Two-sided bounds on the three lowest ¹S levels of Fe²⁴⁺

Two electrons move in continuous space around a fixed nucleus of charge 26. In atomic units,
H = p₁²/2 + p₂²/2 − 26/r₁ − 26/r₂ + 1/r₁₂.
The ¹S sector has L = 0, even parity and symmetry in the positions of 1 and 2. Its continuum starts at E∞ = −338, the 1s energy of Fe²⁵⁺. Enclose its lowest levels E₁ ≤ E₂ ≤ E₃, relative to the binding energies Bₖ = E∞ − Eₖ.

Bounds and the final ranges are rounded outwards (lower ends down, upper ends up). Gaps, shortfalls and percentages come from the printed numbers, unless stated otherwise.

Dropping the repulsion. Removing the positive term 1/r₁₂ lowers every level and leaves the hydrogenic energies −338/n₁² − 338/n₂², of which those with both particles above 1s lie in the continuum. So E₁ ≥ −676.00 (1s²), E₂ ≥ −422.50 (1s2s), E₃ ≥ −375.56 (1s3s) and E₄ ≥ −359.13 (1s4s). These products are symmetrized. The radial functions begin 1s ∝ exp(−26r), 2s ∝ (1 − 13r) exp(−13r), 3s ∝ (1 − (52/3)r + 50.1r²) exp(−(26/3)r) and 4s ∝ (1 − 19.5r + 84.5r² − 91.5r³) exp(−6.5r).

Bazley's projection. Part of the repulsion can be put back: summed over the lowest j of these states, Cauchy–Schwarz gives 1/r₁₂ ≥ Σ |m⟩(D⁻¹)ₘₙ⟨n| with Dₘₙ = ⟨m|r₁₂|n⟩. For 1s², 1s2s, 1s3s and 1s4s,
D ≈ [0.0841, −0.0245, −0.0103, −0.00617; −0.0245, 0.237, −0.0700, −0.0296; −0.0103, −0.0700, 0.523, −0.145; −0.00617, −0.0296, −0.145, 0.925],
D⁻¹ ≈ [12.4, 1.45, 0.496, 0.207; 1.45, 4.62, 0.722, 0.271; 0.496, 0.722, 2.12, 0.358; 0.207, 0.271, 0.358, 1.15],
whose diagonal keeps 76%, 77%, 77% and 74% of their mean repulsions 16.3, 6.03, 2.74 and 1.56. Adding such a matrix, unrounded, to the j energies and diagonalizing gives the bounds below, for some of the j tried. States left out keep their energies, and are named in brackets where they set a bound.
j | up to | E₁ ≥ | E₂ ≥ | E₃ ≥ | E₄ ≥
1 | 1s² | −664.12 | −422.50 (1s2s) | −375.56 (1s3s) | −359.13 (1s4s)
2 | 1s2s | −663.76 | −418.15 | −375.56 (1s3s) | −359.13 (1s4s)
3 | 1s3s | −663.67 | −417.96 | −373.54 | −359.13 (1s4s)
4 | 1s4s | −663.63 | −417.90 | −373.44 | −357.97
5 | 1s5s | −663.61 | −417.87 | −373.40 | −357.91
13 | 1s13s | −663.58 | −417.83 | −373.35 | −357.85

Temple and Lehmann. Take the bound on E₄, rounded down, as ρ = −357.9. No level lies between E₃ and ρ, so (H − E₃)(H + 357.9) ≥ 0. Any ψ with ⟨H⟩ < −357.9 and variance σ² then gives E₃ ≥ ⟨H⟩ − σ²/(−357.9 − ⟨H⟩). Temple's bound uses the third Rayleigh–Ritz function, and Lehmann's the function that maximizes the right-hand side, among
ψ = P(Ω) exp(−26r₁ − 11r₂) + P(Ω − 2) exp(−30r₁ − 30r₂) + (1 ↔ 2),
where each P(n) is any polynomial of degree n in r₁, r₂, r₁₂ (absent for n < 0). For φ = exp(−26r₁ − 11r₂), with θᵢ the angle at particle i,
Hφ/φ ≈ −398.5 − 15/r₂ + 1/r₁₂,
[H, r₁₂]φ/φ ≈ −2/r₁₂ + 26 cos θ₁ + 11 cos θ₂,
so a factor 1 + 0.5r₁₂ cancels φ's pole at r₁₂ = 0. The table gives the Ritz upper bound, that function's variance, the two lower bounds, and the gap from Lehmann to Ritz.
Ω | terms | Ritz | σ² | Temple | Lehmann | gap/B₃ | seconds
1 | 4 | −59 | 222000 | – | – | – | 0.01
2 | 11 | −367.88 | 3090 | −678 | −417 | 1.4 | 0.02
3 | 23 | −372.61 | 225 | −388 | −373.22 | 0.017 | 0.06
4 | 42 | −372.858 | 13.6 | −373.77 | −372.881 | 6.6e-4 | 0.1
5 | 69 | −372.8678 | 0.466 | −372.899 | −372.8691 | 3.7e-5 | 0.2
7 | 154 | −372.868080 | 0.00286 | −372.86828 | −372.868159 | 2.3e-6 | 1
9 | 290 | −372.868081 | 5.70e-4 | −372.868120 | −372.868098 | 4.9e-7 | 6
Up to Ω = 1 the Ritz value exceeds −357.9, so no lower bound is given. At Ω = 3, by the unrounded values, Lehmann gives up about 0.28 in ⟨H⟩ to cut σ² from 225 to 12.8. Interval arithmetic certifies −372.868098 ≤ E₃ ≤ −372.868081, and the upper bound gives the scale B₃ ≈ 34.87.

A certificate of 10 terms:
ψ = (1 − 15r₂ − 0.299r₁₂ + 20.3r₂² + 0.503r₁₂² − 6.81r₂³ + 290r₂⁴) exp(−26r₁ − 11r₂) + (0.718r₁₂ + 13.4r₂r₁₂ − 3.28r₁₂²) exp(−30r₁ − 30r₂) + (1 ↔ 2)
has ⟨H⟩ ≈ −372.7463 and σ² ≈ 2.58. Subtracting 2.58/14.8463 gives E₃ ≥ −372.921, which is 0.0015 B₃ short of the upper bound. Refitting without each term in turn, with unrounded coefficients, multiplies the shortfall by 280, 260, 2.2, 14, 1.6, 1.0, 45, 6.7, 1.8, 2.1.

Lehmann's bound on E₃ at Ω = 5, with other proved values of ρ, each rounded down, and its shortfall from the upper bound −372.868081:
level that ρ bounds, and how | ρ | E₃ ≥ | shortfall/B₃
E₄, no repulsion | −359.2 | −372.8695 | 4.1e-5
E₄, as above | −357.9 | −372.8691 | 2.9e-5
Taking E∞ for ρ, as if no level lay between, would return −357, which exceeds the upper bound and is false.

Level 2. The lower bound on E₃, rounded down, now serves as ρ = −372.9, with
ψ = P(Ω) exp(−26r₁ − 16r₂) + P(Ω − 2) exp(−51r₁ − 51r₂) + (1 ↔ 2). Its first term has Hφ/φ ≈ −466 − 10/r₂ + 1/r₁₂.
Ω | terms | Ritz | σ² | Temple | Lehmann | gap/B₂ | seconds
1 | 4 | −409 | 2840 | −488 | −473 | 0.81 | 0.02
2 | 11 | −416.33 | 320.3 | −423.8 | −417.01 | 0.0087 | 0.04
3 | 23 | −416.578 | 14.8 | −416.92 | −416.609 | 3.9e-4 | 0.07
4 | 42 | −416.5865 | 0.440 | −416.597 | −416.5897 | 4.1e-5 | 0.2
5 | 69 | −416.58671 | 0.0419 | −416.58767 | −416.58713 | 5.3e-6 | 0.6
7 | 154 | −416.586718 | 9.50e-4 | −416.586740 | −416.586729 | 1.4e-7 | 2
At Ω = 2, by the unrounded values, Lehmann gives up about 0.31 in ⟨H⟩ to cut σ² from 320.3 to 42.5. So −416.586729 ≤ E₂ ≤ −416.586718, and the upper bound gives the scale B₂ ≈ 78.59.

A certificate of 9 terms:
ψ = (1 − 9.5r₂ − 0.21r₁ + 0.34r₁₂ − 38r₂² − 2r₁₂² − 44r₂²r₁₂ + 25r₂r₁₂² − 270r₂⁴) exp(−26r₁ − 16r₂) + (1 ↔ 2)
has ⟨H⟩ ≈ −416.543 and σ² ≈ 8.87. Subtracting 8.87/43.643 gives E₂ ≥ −416.75, which is 0.0021 B₂ short of the upper bound. Refitted without each term in turn, the shortfall grows by factors of 170, 81, 1.6, 4.0, 22, 1.7, 1.9, 1.8, 4.0.

Uncertified moments of three trial functions for E₂, where a cusp is the mean logarithmic slope of ψ at contact:
function | Ritz, Ω = 2 | Lehmann, Ω = 2 | Ritz, Ω = 7
⟨r₁⟩ = ⟨r₂⟩ | 0.1439 | 0.1392 | 0.1481
⟨r₁₂⟩ | 0.2370 | 0.2279 | 0.2452
⟨1/r₁₂⟩ | 5.930 | 6.293 | 5.800
cusp in r₁ (Kato's value: −26) | −26.49 | −26.02 | −26.00
cusp in r₁₂ (Kato's value: 0.5) | 0.131 | 0.345 | 0.496

Level 1. The lower bound on E₂, rounded down, now serves as ρ = −417, with
ψ = P(Ω) exp(−26r₁ − 33r₂) + P(Ω − 2) exp(−73r₁ − 73r₂) + (1 ↔ 2). Its first term has Hφ/φ ≈ −882.5 + 7/r₂ + 1/r₁₂.
Ω | terms | Ritz | σ² | Temple | Lehmann | gap/B₁ | seconds
0 | 1 | −645 | 29000 | −773 | −773 | 0.40 | 0.01
1 | 4 | −659.57 | 1040 | −663.9 | −660.7 | 0.0035 | 0.01
2 | 11 | −659.904 | 20.0 | −659.987 | −659.921 | 5.3e-5 | 0.02
3 | 23 | −659.9072 | 0.857 | −659.9108 | −659.9091 | 5.9e-6 | 0.05
5 | 69 | −659.907332 | 0.0227 | −659.907426 | −659.907382 | 1.6e-7 | 0.3
At Ω = 2, by the unrounded values, Lehmann gives up about 0.016 in ⟨H⟩ to cut σ² from 20.0 to 7.74. So −659.907382 ≤ E₁ ≤ −659.907332, and the upper bound gives the scale B₁ ≈ 321.9.

A certificate of 8 terms:
ψ = (1 + 3.1r₂ + 4r₁ + 0.41r₁₂ + 25r₁r₂ + 5.4r₂r₁₂ − 2.3r₁₂² + 110r₁r₂²) exp(−26r₁ − 33r₂) + (1 ↔ 2)
has ⟨H⟩ ≈ −659.90629 and σ² ≈ 2.17. Subtracting 2.17/242.90629 gives E₁ ≥ −659.9153, which is 2.5e-5 B₁ short of the upper bound. Refitted without each term in turn, the shortfall grows by factors of 14000, 18, 60, 16, 13, 4.4, 7.3, 8.0.

What mattered for E₁. With the space at Ω = 3 restricted in one way at a time, the unrounded bounds lie this far from the unrounded Ritz value at Ω = 5, in units of B₁:
restriction | terms | Ritz above | Lehmann below
full space | 23 | 2.2e-7 | 5.2e-6
without exp(−73r₁ − 73r₂) | 20 | 3.7e-7 | 6.2e-6
no r₁₂ in P | 12 | 1.0e-4 | 0.0014
even powers of r₁₂ in P | 15 | 3.0e-5 | 0.0010
P linear in r₁₂ | 19 | 2.9e-6 | 8.0e-5
P quadratic in r₁₂ | 22 | 3.1e-7 | 8.3e-6
exact cusps for each exponential | 9 | 1.1e-5 | 2.3e-5

Larger spaces. Extra terms can go into a higher degree, or into tighter exponentials. With each ρ unchanged:
level | added to ψ | Ω | terms | Ritz | Lehmann | gap/Bₖ | seconds
E₁ | none | 11 | 489 | −659.907333226 | −659.907333254 | 8.7e-11 | 10
E₁ | P(Ω − 3) exp(−220r₁ − 220r₂) | 10 | 451 | −659.9073332263 | −659.9073332275 | 3.7e-12 | 10
E₁ | P(Ω − 3) exp(−220r₁ − 220r₂) + P(Ω − 4) exp(−660r₁ − 660r₂) | 12 | 836 | −659.907333226326 | −659.907333226342 | 5.0e-14 | 60
E₂ | none | 11 | 489 | −416.58671809 | −416.58671840 | 3.9e-9 | 30
E₂ | P(Ω − 3) exp(−150r₁ − 150r₂) | 10 | 451 | −416.586718091 | −416.586718103 | 1.5e-10 | 20
E₂ | P(Ω − 3) exp(−150r₁ − 150r₂) + P(Ω − 4) exp(−460r₁ − 460r₂) | 12 | 836 | −416.58671809142 | −416.58671809158 | 2.0e-12 | 100
E₃ | none | 11 | 489 | −372.8680810 | −372.8680860 | 1.4e-7 | 20
E₃ | P(Ω − 3) exp(−90r₁ − 90r₂) | 10 | 451 | −372.868081040 | −372.868081104 | 1.8e-9 | 10
E₃ | P(Ω − 3) exp(−90r₁ − 90r₂) + P(Ω − 4) exp(−270r₁ − 270r₂) | 12 | 836 | −372.86808104091 | −372.86808104135 | 1.3e-11 | 60
Each level's first gap divided by its second is 24 for E₁, 26 for E₂ and 78 for E₃. The best bounds are −659.907333226342 ≤ E₁ ≤ −659.907333226326, −416.58671809158 ≤ E₂ ≤ −416.58671809142 and −372.86808104135 ≤ E₃ ≤ −372.86808104091.

Bazley's slack. At j = 13, with an eigenvector of about 1.00 1s² − 0.0061 1s2s − 0.0019 1s3s − 9.3e-4 1s4s + …, the bound E₁ ≥ −663.58 falls short of the best upper bound by 0.011 B₁. By the unrounded bounds, adding the single state 2s² recovers 0.13% of the shortfall, 2p² 0.43%, 2s3s 0.028%, 2p3p 0.14%, 3s² 0.0021% and 3p² 0.015%. These gains needn't add, and these states together recover 1.1%.

What follows. Far out, the outer electron feels −25/r, so B = 312.5/ν² defines an effective quantum number ν. One unit of energy is about 27.211 eV, and the approximate values come from the lower ends. The last 3 columns show how far each lower bound falls short of the best upper one, divided by that level's scale.
k | Bₖ | ≈ Bₖ in eV | ν | no repulsion | Bazley | Lehmann
1 | 321.907333226326 to 321.907333226342 | 8760 | 0.985 to 0.986 | 0.050 | 0.011 | 5.0e-14
2 | 78.58671809142 to 78.58671809158 | 2140 | 1.9941 to 1.9942 | 0.075 | 0.016 | 2.0e-12
3 | 34.86808104091 to 34.86808104135 | 949 | 2.9937 to 2.9938 | 0.077 | 0.014 | 1.3e-11